Is Seidl's plan optimal for three particles with a Gaussian repulsion?

On a continuous line, the unit cells from x = 0 to 8 have constant densities ρ = A 0.05, B 0.25, C 0.5, D 0.7, E 0.7, F 0.5, G 0.25, H 0.05. Pairs at distance d repel with w = exp(−d²/9). V is the least mean repulsion of any plan, a joint distribution of the 3 positions with density ρ.

Bounds on V are rounded outwards (lower ones down, upper ones up), and percentages come from the printed numbers. Numbers after “at least” are rounded down, and those after “within” up, as is the constant κ.

With ∫xρ = 12 and ∫x²ρ = 55.20, the mean d² of a pair is at most (55.20 − 144/3) = 7.20, which would need a fixed centre of mass. As w is falling and convex in d², V ≥ 1.347.

The running totals of ρ are 0.05, 0.3, 0.8, 1.5, 2.2, 2.7, 2.95, 3. Seidl's plan puts particles where they reach t, t + 1 and t + 2, for t uniform in (0, 1), moving linearly through
t | positions | repulsion, at the unrounded positions
0 | 0, 3.29, 4.71 | 1.183
0.05 | 1, 3.36, 4.79 | 1.540
0.2 | 1.6, 3.57, 5 | 1.723
0.3 | 2, 3.71, 5.2 | 1.824
0.5 | 2.4, 4, 5.6 | 1.825
0.7 | 2.8, 4.29, 6 | 1.824
0.8 | 3, 4.43, 6.4 | 1.723
0.95 | 3.21, 4.64, 7 | 1.540
1 | 3.29, 4.71, 8 | 1.183
Integrating over t gives V ≤ 1.708888. The plan would be optimal if w were convex in d, but w is concave below d ≈ 2.12. The tangent at d = 3.37 stays under w down to 0, and using it on that stretch makes w convex and gives V ≥ 1.538017. The two differ because neighbours come within 1.43.

A plan on cell centres becomes a continuous one, with the same distances, when all particles slide together across their cells. This one gives V ≤ 1.703:
probability | cells | d | repulsion, rounded
0.05 | AEE | 4, 4, 0 | 0.169 + 0.169 + 1.000 = 1.338
0.15 | BEE | 3, 3, 0 | 0.368 + 0.368 + 1.000 = 1.736
0.1 | BEF | 3, 4, 1 | 0.368 + 0.169 + 0.895 = 1.432
0.2 | CDF | 1, 3, 2 | 0.895 + 0.368 + 0.641 = 1.904
0.1 | CDG | 1, 4, 3 | 0.895 + 0.169 + 0.368 = 1.432
0.2 | CEF | 2, 3, 1 | 0.641 + 0.368 + 0.895 = 1.904
0.15 | DDG | 0, 3, 3 | 1.000 + 0.368 + 0.368 = 1.736
0.05 | DDH | 0, 4, 4 | 1.000 + 0.169 + 0.169 = 1.338

For a lower bound, take any plan and round each coordinate up or down at random, independently and without bias, to a mesh of spacing h. That adds a variance of h²/6 on average, so if w″ ≤ κ the repulsion rises by at most κh²/6 for each pair, or κh²/2 in all. Here w″ peaks at d² = 13.5, and κ = 0.0992 suffices. Whatever the plan, each cell's weight goes equally to its ends, giving node occupations m. So for any potential u on the nodes, the rounded plan costs at least the mesh bound, Σmu + min(repulsion − Σu), minimized over all their configurations. For h = 1, with an optimal u rounded:
x = 0, 1, 2, 3, 4, 5, 6, 7, 8: m = 0.025, 0.15, 0.375, 0.6, 0.7, 0.6, 0.375, 0.15, 0.025; u = 0, 0.306, 0.778, 1.23, 1.399, 1.23, 0.778, 0.306, 0
Rounded down, Σmu is 3.1306 and the minimum is −1.5037, with particles at 2, 4 and 6.

Finer meshes, with upper bounds from sliding plans across cells of side h (the best of which stands for V in gap/V), give
h | nodes | mesh bound | κh²/2, rounded up | V ≥ | V ≤ | gap/V | time
1 | 9 | 1.626 | 0.050 | 1.576 | 1.703 | 7.7% | 0.02 s
1/2 | 17 | 1.6493 | 0.0124 | 1.6369 | 1.6662 | 1.8% | 0.02 s
1/4 | 33 | 1.6554 | 0.0031 | 1.6523 | 1.6597 | 0.45% | 0.03 s
1/8 | 65 | 1.65673 | 0.00078 | 1.65595 | 1.65781 | 0.11% | 0.05 s
1/16 | 129 | 1.65713 | 0.00020 | 1.65693 | 1.65740 | 0.028% | 0.2 s
1/32 | 257 | 1.657229 | 0.000049 | 1.657180 | 1.657298 | 0.0071% | 2 s

In the finest mesh plan, particles can coincide, and the centre of mass has variance 0.14, against 0.38 in Seidl's. A particle's mean distance to its nearest neighbour, by its cell, is (uncertified)
cell | A | B | C | D | E | F | G | H
Seidl's plan | 2.82 | 2.04 | 1.57 | 1.47 | 1.47 | 1.57 | 2.04 | 2.82
mesh plan | 3.56 | 3.02 | 1.41 | 0.67 | 0.67 | 1.41 | 3.02 | 3.56

The best of these bounds are 1.657180 ≤ V ≤ 1.657298, so Seidl's plan is too high by at least 3.1%. Changing the range in w = exp(−d²/s), and taking the better of the mesh h = 1/16 and the bounds from Seidl's plan:
s | V ≥ | V ≤ | Seidl's plan | which is
1 | 0.1489 | 0.1490 | 0.1490 | optimal, as the tangent at d = 1.13 leaves w unchanged at all its distances
4 | 1.028946 | 1.029680 | 1.030647 | too high by at least 0.093%
25 | 2.3355 | 2.3359 | 2.3929 | too high by at least 2.4%
81 | 2.7582 | 2.7584 | 2.7885 | too high by at least 1.0%